Weighted clusters for the transverse-field Ising antiferromagnet on the triangle-decorated simple cubic lattice, J = (1, 1), h = 0.6

Spins 1/2 with Pauli matrices X, Y, Z sit on the infinite simple cubic lattice with an extra site joined to both ends of every bond. Its 3D cell has four sites (A, B1 to B3), and A(1,0,0) is A shifted by (1,0,0) cells. Each cell's nine bonds form two symmetry classes:
class 1, J₁ = 1: A–A(1,0,0), A–A(0,1,0), A–A(0,0,1) (original bonds, making a connected net)
class 2, J₂ = 1: A–B1, A–B1(0,1,0), A–B2, A–B2(0,0,1), A–B3, A–B3(−1,0,0) (making a connected net)
H = Σ J ZᵢZⱼ − h Σ Xᵢ counts each bond once, with h = 0.6. Bound the ground-state energy per site, e.

Bounds are rounded outwards (lower ones down, upper ones up), and a tiny safety margin can shift even round values. Gaps and percentages come from the printed numbers.

Let z₁, z₂ be the means of ⟨ZZ⟩ over each class and x(A), x(B) those of ⟨X⟩ over each letter's sites. Then e = 0.75 z₁ + 1.5 z₂ − 0.15 x(A) − 0.45 x(B). A site's X term anticommutes with its half of its bonds, of norm 6 at an A site and 1 at a B site. Their squares add, so e ≥ −(1/4)√(0.6² + 6²) − (3/4)√(0.6² + 1²) ≥ −2.3822.

Any state bounds e from above. These repeat a unit along the given cell vectors, perhaps with commuting or disjoint gates on top, so that interval arithmetic can evaluate them on the infinite lattice.
optimized unit | repeated by | e ≤
eight unentangled spins | (1,1,0) (1,0,1) (0,1,1) | −1.2074
eight spins with 18 commuting gates exp(−iθSᶻSᶻ), one a bond, in local axes | (1,1,0) (1,0,1) (0,1,1) | −1.2088
one 16-site cluster | (1,0,1) (1,0,−1) (0,2,0) | −1.2085
one 16-site cluster joined by three 4-site gates | (1,0,1) (1,0,−1) (0,2,0) | −1.2093

For Anderson's cluster bound, spread one cell's total couplings, 3 for z₁, 6 for z₂, −0.6 for x(A) and −1.8 for x(B), over the matching terms in a cluster, to make an operator W. Averaged over its symmetry copies, ⟨W⟩ = 4e in the ground state, so e ≥ λ/4 for its lowest eigenvalue λ. The weights can be tuned, and other terms added with weights that cancel over equivalent places, since neither changes that average. These are six of 50 clusters tried with tuned weights, each the best trade-off of bound and simplicity in its size range, except V, picked as a weaker contrast:
I, A with four of its twelve neighbours: A, B3(−1,0,0), A(−1,0,0), B3, A(1,0,0)
II, a class-2 bond with five of its eleven neighbours: A, B1, A(0,−1,0), B3(−1,0,0), A(−1,0,0), B3, A(1,0,0)
III, A with eight of its twelve neighbours: A, B1, B2, B1(0,1,0), B2(0,0,1), A(0,1,0), A(0,−1,0), A(0,0,1), A(0,0,−1)
IV, A with nine of its twelve neighbours: A, B3(−1,0,0), B1, B2, B1(0,1,0), B2(0,0,1), A(0,1,0), A(0,−1,0), A(0,0,1), A(0,0,−1)
V, a triangle with two of its 20 neighbours and six further sites: A, B1, A(0,−1,0), A(0,1,0), A(0,−2,0), A(0,2,0), A(0,−3,0), A(0,3,0), A(0,−4,0), B1(0,4,0), B1(0,−4,0)
VI, A with its twelve neighbours: A, B1, B2, B3, B1(0,1,0), B2(0,0,1), B3(−1,0,0), A(1,0,0), A(−1,0,0), A(0,1,0), A(0,−1,0), A(0,0,1), A(0,0,−1)

The table has certified lower bounds on e, with the number of free weights in brackets. The gap is from a row's best bound to the best trial state's energy, relative to that energy's magnitude, 1.2093.
cluster | sites | bonds by class | equal weights | tuned weights | added pair terms | added three-site terms | gap | seconds
I | 5 | 2+4 | −1.2263 | −1.2213 (2) | −1.2208 (4) | −1.2208 (6) | 0.95% | <0.1
II | 7 | 3+6 | −1.2252 | −1.2164 (7) | −1.2155 (18) | −1.2155 (52) | 0.51% | 0.4
III | 9 | 4+8 | −1.2261 | −1.2145 (2) | −1.2133 (4) | −1.2133 (6) | 0.33% | 0.3
IV | 10 | 4+9 | −1.3203 | −1.2145 (4) | −1.2120 (14) | −1.2120 (58) | 0.22% | 1
V | 11 | 7+4 | −2.1137 | −1.2230 (8) | −1.2181 (43) | not run | 0.73% | 7
VI | 13 | 6+12 | −1.2284 | −1.2130 (2) | −1.2111 (4) | not run | 0.15% | 4
On VI, tuned weights close 81% of the gap from −1.2284 and added pair terms 9.9%. The 10 sites of IV beat the 11 of V by 0.0061.

Number the sites of II from 1 to 7. Each row's terms share its weight evenly.
for | terms | equal weight | mean in a ground state of that W | tuned weight
z₁ | 1–3 | 1 | −0.873 | 1
z₁ | 1–5, 1–7 | 2 | −0.873 | 2
z₂ | 1–2 | 1 | −0.078 | 1
z₂ | 1–4, 1–6 | 2 | −0.078 | 2
z₂ | 2–3 | 1 | −0.034 | 1
z₂ | 4–5, 6–7 | 2 | −0.034 | 2
x(A) | 1 | −0.15 | 0.144 | −0.4
x(A) | 3 | −0.15 | 0.409 | −0.1
x(A) | 5, 7 | −0.3 | 0.409 | −0.1
x(B) | 2 | −0.6 | 0.965 | −0.6
x(B) | 4, 6 | −1.2 | 0.965 | −1.2
Equal weights let z₂ be −0.078 on 1–4 but −0.034 on the equivalent 4–5. Tuning gives these two terms the weights 1.0 and 1.0, and both means become −0.031 in a mixture of the tuned W's lowest states. With these rounded weights, interval Cholesky factorization proves W ≥ −4.8679, so e ≥ −1.2170. The table's −1.2164 comes from a separate certificate, with the weights tuned to seven decimals.

That optimum still tells apart operators that the lattice makes equivalent. Added terms equalize the set below, the best of up to four tried, using three of the eleven further free weights.
added terms | mean beforehand | weight
Y₁Y₂ | 0.093 | −0.05
Y₁Y₄, Y₁Y₆ | 0.093 | −0.09
Y₂Y₃ | 0.143 | 0.05
Y₄Y₅, Y₆Y₇ | 0.143 | 0.09
The eleven earlier weights are now 1.01, 1.99, 1.02, 1.99, 1.01, 1.98, −0.32, −0.09, −0.19, −0.61, −1.19. With this rounding, W ≥ −4.8621, so e ≥ −1.2156, a gain of 0.0014. The table's −1.2155 comes from a separate certificate, with all 18 free weights tuned to seven decimals.

The best lower bound is the table's entry for VI with added pair terms, whose certificate isn't printed. So −1.2111 ≤ e ≤ −1.2093.

Retuning cluster IV, without added terms, at other values of h gives these bounds, beside its uncertified means:
h | e ≥ | z₁ | z₂ | x(A) | x(B)
0 | −0.7501 | −0.40 | −0.30 | 0.00 | 0.00
0.2 | −0.9025 | −0.98 | −0.01 | 0.10 | 0.99
0.4 | −1.0575 | −0.96 | −0.02 | 0.15 | 0.99
0.8 | −1.3737 | −0.92 | −0.03 | 0.24 | 0.99
1 | −1.5349 | −0.89 | −0.04 | 0.29 | 0.99
1.4 | −1.8637 | −0.83 | −0.05 | 0.38 | 0.98
Used as a trial state at another h, the original ground state has energy e + (−0.25 x(A) − 0.75 x(B))(h − 0.6), which can't be below that row's bound. Since e ≤ −1.2093, h = 1 gives 0.25 x(A) + 0.75 x(B) ≤ (−1.5349 + 1.2093)/(−0.4) ≤ 0.814 and h = 0.2 gives 0.25 x(A) + 0.75 x(B) ≥ (−0.9025 + 1.2093)/0.4 ≥ 0.767.